Bounds on ground-state correlations in the Hubbard model on the square lattice of plaquettes at n = 1

Spin-½ electrons move on an infinite two-dimensional lattice with sites A, B, C and D in each cell. Each cell's bonds, with the far end's cell offset in brackets, are of two types:
  α (in plaquettes): A–B, A–C, B–D, C–D, with t = 1
  β (between plaquettes): B–A(1,0), D–C(1,0), C–A(0,1), D–B(0,1), with t = 0.5
Each site has four bonds.

  H = −Σ_bonds t T_ij + Σ_sites (U/2) q_i²,

with T_ij = Σ_σ (c†_iσ c_jσ + h.c.) and q_i = n_i − 1. Here U = 12. There is n = 1 electron per site, and e is the ground-state energy per site. What can be proved about ⟨q(A00)²⟩ and ⟨T(A00,B00)⟩ and about other local means, in any ground state averaged over the translations and point symmetries of H? Sites are named by position, so B10 is site B of cell (1,0).

Bounds and proved ranges are rounded outwards (lower ends down, upper ends up), and a tiny safety margin can shift even round values. Percentages and ratios come from the printed numbers.

Averaging also over spin rotations and the particle–hole symmetry changes none of the means bounded here. The state's expectation values (moments) have the given density, and obey four more kinds of constraint. Minimizing and maximizing a mean over all symmetric moments that do so is a semidefinite program, whose dual certifies the range.

Positivity: ⟨O†O⟩ ≥ 0 for every O on one bond, and for all linear combinations of the following. Operators are taken from windows: those of radius 0 to 2, counted in bonds, around the sites B00 A10 hold 2, 8 and 18 sites. The largest supplies c_i; b_i. That of radius 1 supplies S_i; {n_i, n_i²}; c_i c_i; c†_i c_j; c_i c_j; q_i c_j; S_i c_j; c†_i c_j c_j; S_i S_j; S_i b_j. Here a pair i, j is a bond; b_iσ = (2n_i,−σ − 1)c_iσ; S is the spin. Adjoints and all spin components are included. Positivity is also imposed for all O on the sites B00 D00 A10 C10. These involve 824 moments and give e ≥ −0.2792.

Energy: a ground state lies below every trial state. Uncorrelated sites, filled at random so as to minimize just the on-site terms, have energy 0. A Hartree–Fock state (local spins up to 0.48, hardly any net spin) gives e ≤ −0.2042. Separate strips holding 7/8 of the bonds, in matrix-product states of bond dimension 120, give e ≤ −0.2511. So the moments' energy is held below −0.2511.

Stationarity: ⟨[H, O]⟩ = 0 for every number-conserving O. A search among O of low degree gave ten independent equations with no new moments, raising the bound to −0.2788. Examples follow. We write P_ij = c†_i↑ c†_i↓ c_j↓ c_j↑ + h.c., X_ij = Σ_σ (c†_iσ c_jσ + h.c.)(n_i,−σ − ½), Y_ij = Σ_σ (c†_iσ c_jσ + h.c.)(n_i,−σ − n_j,−σ)², S_ij = ½ c†_i σ c_j + h.c. (σ being the Pauli matrices) and R_kij = c†_k↑ c†_k↓ (c_i↓ c_j↑ + c_j↓ c_i↑) + h.c.
O = Σ_σ (n_i,−σ − ½) c†_iσ c_jσ − h.c., with i = B01, j = A01, gives after merging equivalent terms
  −1 + 2⟨q(A01)²⟩ − ⟨q(A01) q(B01)⟩ + 4⟨S(A01)·S(B01)⟩ + 2⟨P(A01,B01)⟩ + 6⟨Y(A01,B01)⟩ + ⟨X(A01,D01)⟩ + 0.5⟨X(A01,A11)⟩ + 0.5⟨X(C00,B01)⟩ − 0.5⟨q(B01) T(A01,D01)⟩ + 2⟨S(B01)·S(A01,D01)⟩ + ⟨R(B01,A01,D01)⟩ − 0.25⟨q(B01) T(A01,A11)⟩ + ⟨S(B01)·S(A01,A11)⟩ + 0.5⟨R(B01,A01,A11)⟩ − 0.25⟨q(B01) T(D00,A01)⟩ + ⟨S(B01)·S(D00,A01)⟩ + 0.5⟨R(B01,D00,A01)⟩ = 0.
Without stationarity, the moments found at the lowest and highest ⟨q(A00)²⟩ make it −0.91 and 0.75.
O = Σ_σ (n_i,−σ − ½) c†_iσ c_jσ − h.c., with i = A11, j = B01, gives after merging equivalent terms
  −0.5 + ⟨q(A01)²⟩ + ⟨X(A11,A01)⟩ − 0.5⟨q(B01) q(A11)⟩ + 2⟨S(B01)·S(A11)⟩ + ⟨P(B01,A11)⟩ + 6⟨Y(B01,A11)⟩ + ⟨X(B01,C11)⟩ + 0.5⟨X(D00,A11)⟩ − 0.5⟨q(A11) T(B01,B11)⟩ + 2⟨S(A11)·S(B01,B11)⟩ + ⟨R(A11,B01,B11)⟩ − 0.5⟨q(A11) T(B01,C11)⟩ + 2⟨S(A11)·S(B01,C11)⟩ + ⟨R(A11,B01,C11)⟩ − 0.25⟨q(A11) T(B01,C10)⟩ + ⟨S(A11)·S(B01,C10)⟩ + 0.5⟨R(A11,B01,C10)⟩ = 0.
Without stationarity, the moments found at the lowest and highest ⟨q(A00)²⟩ make it −0.31 and 0.33.

Stability: the state is a ground state of H − μN for some chemical potential μ, so ⟨O†[H − μN, O]⟩ ≥ 0. This is imposed for linear combinations of one-site operators from the window of radius 1. Particle–hole symmetry allows μ = 0, so they may add or remove particles. For Hermitian O it is the sum rule ⟨[O, [H, O]]⟩ ≥ 0:
  O = q(A10) gives 2⟨T(A10,B10)⟩ + ⟨T(B00,A10)⟩ ≥ 0.

The table has the proved ranges as constraints are added, and then as some are weakened again.
constraints | ⟨q(A00)²⟩ | ⟨T(A00,B00)⟩ | seconds
single bonds and energy | 0.0019 to 0.4563 | 0.088 to 1.993 | <0.1
positivity and energy | 0.0212 to 0.0770 | 0.297 to 0.590 | 4
+ stationarity | 0.0350 to 0.0618 | 0.366 to 0.495 | 4
+ stability | 0.0350 to 0.0618 | 0.366 to 0.495 | 4
all four, with the mean-field ceiling −0.2042 | 0.0271 to 0.0772 | 0.258 to 0.523 | 4
no energy ceiling | 0.0000 to 0.0928 | −0.001 to 0.543 | 4
no energy ceiling and no stability | 0.0000 to 1.0000 | −0.903 to 0.910 | 4
For ⟨q(A00)²⟩, stationarity narrows the range by 52%. With no ceiling it is 3.5 times as wide, and there stability cuts 91% of the range. For ⟨T(A00,B00)⟩, stationarity narrows the range by 56%. With no ceiling it is 4.2 times as wide, and there stability cuts 70% of the range.

With all constraints, the proved ranges are these, beside uncertified values.
mean | bonds apart | proved range | best trial state | mean field
⟨q(A00)²⟩ | 0 | 0.0350 to 0.0618 | 0.0371 | 0.0327
⟨T(A00,B00)⟩ | 1 | 0.366 to 0.495 | 0.437 | 0.321
⟨T(B00,A10)⟩ | 1 | 0.054 to 0.293 | 0.073 | 0.159
⟨S(A00)·S(B00)⟩ | 1 | −0.478 to −0.247 | −0.469 | −0.243
⟨S(B00)·S(A10)⟩ | 1 | −0.420 to 0.120 | −0.049 | −0.236
⟨S(D00)·S(A11)⟩ | 2 | −0.471 to 0.250 | 0.009 | 0.234
⟨S(A00)·S(A10)⟩ | 2 | −0.318 to 0.250 | 0.034 | 0.234
⟨S(B00)·S(C10)⟩ | 2 | −0.247 to 0.237 | 0.043 | 0.234
⟨q(B00) q(A10)⟩ | 1 | −0.018 to 0.009 | −0.001 | −0.003
⟨q(A00) q(B00)⟩ | 1 | −0.030 to −0.006 | −0.017 | −0.013
⟨q(D00) q(A11)⟩ | 2 | −0.022 to 0.022 | −0.000009 | −0.00002
⟨q(A00) q(D00)⟩ | 2 | −0.037 to 0.036 | −0.0004 | −0.0004
⟨q(B00) q(C10)⟩ | 2 | −0.021 to 0.020 | −0.00006 | −0.00008
⟨q(A00) q(A10)⟩ | 2 | −0.022 to 0.021 | −0.00005 | −0.00002
⟨P(A00,B00)⟩ | 1 | 0.009 to 0.026 | 0.017 | 0.013
⟨P(B00,A10)⟩ | 1 | −0.006 to 0.015 | 0.001 | 0.003

The sign of the spin correlation is antiferromagnetic for ⟨S(A00)·S(B00)⟩, and left open for ⟨S(B00)·S(A10)⟩, ⟨S(D00)·S(A11)⟩, ⟨S(A00)·S(A10)⟩ and ⟨S(B00)·S(C10)⟩. The ranges prove, for instance, ⟨T(A00,B00)⟩ > ⟨T(B00,A10)⟩. They exclude the mean-field value of ⟨q(A00)²⟩, ⟨T(A00,B00)⟩ and ⟨S(A00)·S(B00)⟩. The energy itself is known to 11% of the 0.2511 gained over the uncorrelated sites: −0.2788 ≤ e ≤ −0.2511.